Two qubits with YY coupling, and two modes with anisotropic and quadrature coupling

With Pauli matrices X, Y, Z and untruncated oscillators a and b, in units of a's quantum,
H = 0.5(Z₁ + Z₂) + 0.25Y₁Y₂ + a†a + b†b + [(0.3X₁ + 0.15iY₁ + 0.15X₂ + 0.075iY₂)a† + h.c.] + [0.3i(Y₁ − Y₂)b† + h.c.].
Bound the ground energy E from below, by sums of squares and by constraints on the ground state's moments.

Bounds are rounded outwards (lower ones down, upper ones up). Gaps and percentages come from the printed numbers, unless stated otherwise.

H is real and commutes with Z₁Z₂(−1)^(a†a + b†b). A Ritz state with up to 8 quanta gives E ≤ −1.28054490, which is S ≈ 0.250 below the uncoupled level at −1.031. Dropping the squares A†A with A = 0.3X₁ + 0.15iY₁ + 0.15X₂ + 0.075iY₂ + a and A†A with A = 0.3i(Y₁ − Y₂) + b leaves −0.320625 + 0.59Z₁ + 0.5225Z₂ − 0.09X₁X₂ + 0.4075Y₁Y₂, so E ≥ −1.5393, a gap of 1.0 S.

Any other squares A†A may be dropped too, if what remains acts on the qubits alone. Letting A combine a, a†, b, b† and qubit operators of the same symmetry gives −1.2988, closing 93% of that gap. Further terms in A, the best pair first, with the runners-up in brackets:
Z₁a and Z₁a†: −1.2876, 97% closed (in their place, the pair with Z₁b would reach about −1.2899 and that with Z₁Z₂a −1.2923).
Z₁Z₂b and Z₁Z₂b†: −1.2820, 99% closed (in their place, the pair with Z₂b would reach about −1.2835 and that with X₁X₂b −1.2846).

Pruned and rounded, such a certificate is H = R + Σ Qᵢⱼvᵢ†vⱼ, with Q positive semidefinite and given by its lower triangle:
v = (X₁, iY₁, X₂, iY₂, a, a†, b, b†, Z₁a, Z₁a†),
Q = [0.198; −0.263, 0.436; 0, −0.046, 0.229; −0.058, 0.125, −0.25, 0.353; −0.008, 0.17, 0.114, 0.009, 0.853; 0.031, −0.056, 0.036, −0.066, −0.042, 0.018; −0.068, 0.233, 0.073, −0.249, 0, 0.038, 0.948; 0.068, −0.067, −0.073, 0.051, −0.038, 0, 0, 0.052; −0.139, 0.176, 0.015, 0.032, 0.013, −0.021, 0.015, −0.055, 0.103; −0.063, 0.101, −0.015, 0.032, 0.021, −0.013, 0.055, −0.015, 0.042, 0.026].
Expanding reproduces H's terms with oscillators, for example:
X₁a: −0.008 + 0.031 + 0.176 + 0.101 = 0.3
iY₁a: 0.139 − 0.063 − 0.17 − 0.056 = −0.15
X₂a: 0.114 + 0.036 = 0.15
iY₂a: −0.009 − 0.066 = −0.075
iY₁b: −0.233 − 0.067 = −0.3
iY₂b: 0.249 + 0.051 = 0.3
a†a: 0.853 + 0.018 + 0.103 + 0.026 = 1
b†b: 0.948 + 0.052 = 1
X₁b: −0.068 + 0.068 = 0
X₂b: 0.073 − 0.073 = 0
What remains is R = −1.312, so E ≥ −1.312. This short version closes 88% of the first gap.

Allowing every A that is linear in the oscillators is the same as minimizing ⟨H⟩ over moments of degree 2 with all ⟨A†A⟩ ≥ 0, and gives −1.280587. An eigenstate also has ⟨[H, O]⟩ = 0, which that optimum violates. Of the most violated cases, these four gain most, with shares from unrounded bounds:
[H, iY₁Z₂b] = 0.3Z₂ + 0.3iY₁X₂ − 0.5X₂b + X₁Z₂b − iY₁Z₂b + 0.15i(Y₁X₂ab − Y₁X₂a†b) + 0.3(Y₁Y₂ab + Y₁Y₂a†b) − 0.6(Z₁Z₂ab + Z₁Z₂a†b) − 0.6i(Y₁X₂b² − Y₁X₂b†b) has the mean 9.0e-4. Imposed alone, it closes under 1% of what is left.
[H, X₂b] = −0.3Z₂ − 0.3iY₁X₂ − X₂b + iY₂b − 0.5iY₁Z₂b − 0.15(Z₂ab − Z₂a†b) + 0.6(Z₂b² − Z₂b†b) has the mean 0.0011. Imposed alone, it closes under 1% of what is left.
[H, iY₂a] = 0.075 − 0.15Z₂ − 0.3iX₁Y₂ + 0.15Y₁Y₂ + X₂a − iY₂a − 0.3(Z₂a² + Z₂a†a) has the mean −5.5e-4. Imposed alone, it closes under 1% of what is left.
[H, iZ₁Y₂b] = −0.3Z₁ − 0.3iX₁Y₂ − 0.5X₁b + Z₁X₂b − iZ₁Y₂b + 0.3i(X₁Y₂ab − X₁Y₂a†b) + 0.6(Y₁Y₂ab + Y₁Y₂a†b) − 0.3(Z₁Z₂ab + Z₁Z₂a†b) + 0.6i(X₁Y₂b² − X₁Y₂b†b) has the mean 5.5e-4. Imposed alone, it closes under 1% of what is left.
A ground state has ⟨O†[H, O]⟩ ≥ 0 as well, since O cannot lower its energy. The cases that limit the fourth moments are
O = a²: ⟨0.6X₁a†²a + 0.3iY₁a†²a + 0.3X₂a†²a + 0.15iY₂a†²a + 2a†²a²⟩ ≤ 0.
O = ab: ⟨0.3i(Y₁a†b†a − Y₂a†b†a) + 0.3X₁a†b†b + 0.15iY₁a†b†b + 0.15X₂a†b†b + 0.075iY₂a†b†b + 2a†b†ab⟩ ≤ 0.
O = b²: ⟨0.6i(Y₁b†²b − Y₂b†²b) + 2b†²b²⟩ ≤ 0.

In the table O runs over the products whose commutator fits the degree, and ⟨Oᵢ†[H, Oⱼ]⟩ is a positive matrix.
constraints | moments | lower bound | gap/S | time
degree 2: squares | 65 | −1.280587 | 1.7e-4 | 20 ms
and [H, O] | 65 | −1.280565 | 8.0e-5 | 30 ms
and O†[H, O] | 65 | −1.280565 | 8.0e-5 | 50 ms
degree 4: squares alone | 291 | −1.280587 | 1.7e-4 | 0.2 s
and O†[H, O] for O = a², ab, b² | 291 | −1.28054585 | 3.8e-6 | 0.2 s
and [H, O] | 291 | −1.28054538 | 1.9e-6 | 0.3 s
and O†[H, O] | 291 | −1.28054491* | 4.0e-8 | 0.7 s
*Proved, but the solver was too inaccurate to tell whether these constraints give more.
Squares of degree 4 alone gain nothing, as their quartic terms cannot cancel. The solver's residuals are bounded with the ground state's ‖aᵏψ‖ ≤ 0.675ᵏ and ‖bᵏψ‖ ≤ 0.6ᵏ, which follow from taking those powers for O. Maximizing ⟨H⟩ under the last row's constraints gives E ≤ −1.2805449 with no trial state.

With ⟨H⟩ held below the Ritz bound, the sixth row encloses these moments of the equal mixture of ground states:
moment | first row's optimum (uncertified) | proved
⟨Z₁⟩ | −0.799 | [−0.7991, −0.7990]
⟨Z₂⟩ | −0.851 | [−0.8508, −0.8507]
⟨Y₁Y₂⟩ | −0.349 | [−0.3488, −0.3487]
⟨X₁a⟩ | −0.202 | [−0.2022, −0.2021]
⟨iY₁a⟩ | 0.162 | [0.1622, 0.1623]
⟨X₂a⟩ | −0.121 | [−0.1215, −0.1214]
⟨iY₂a⟩ | 0.047 | [0.0467, 0.0468]
⟨iY₁b⟩ | 0.244 | [0.2435, 0.2436]
⟨iY₂b⟩ | −0.251 | [−0.2510, −0.2509]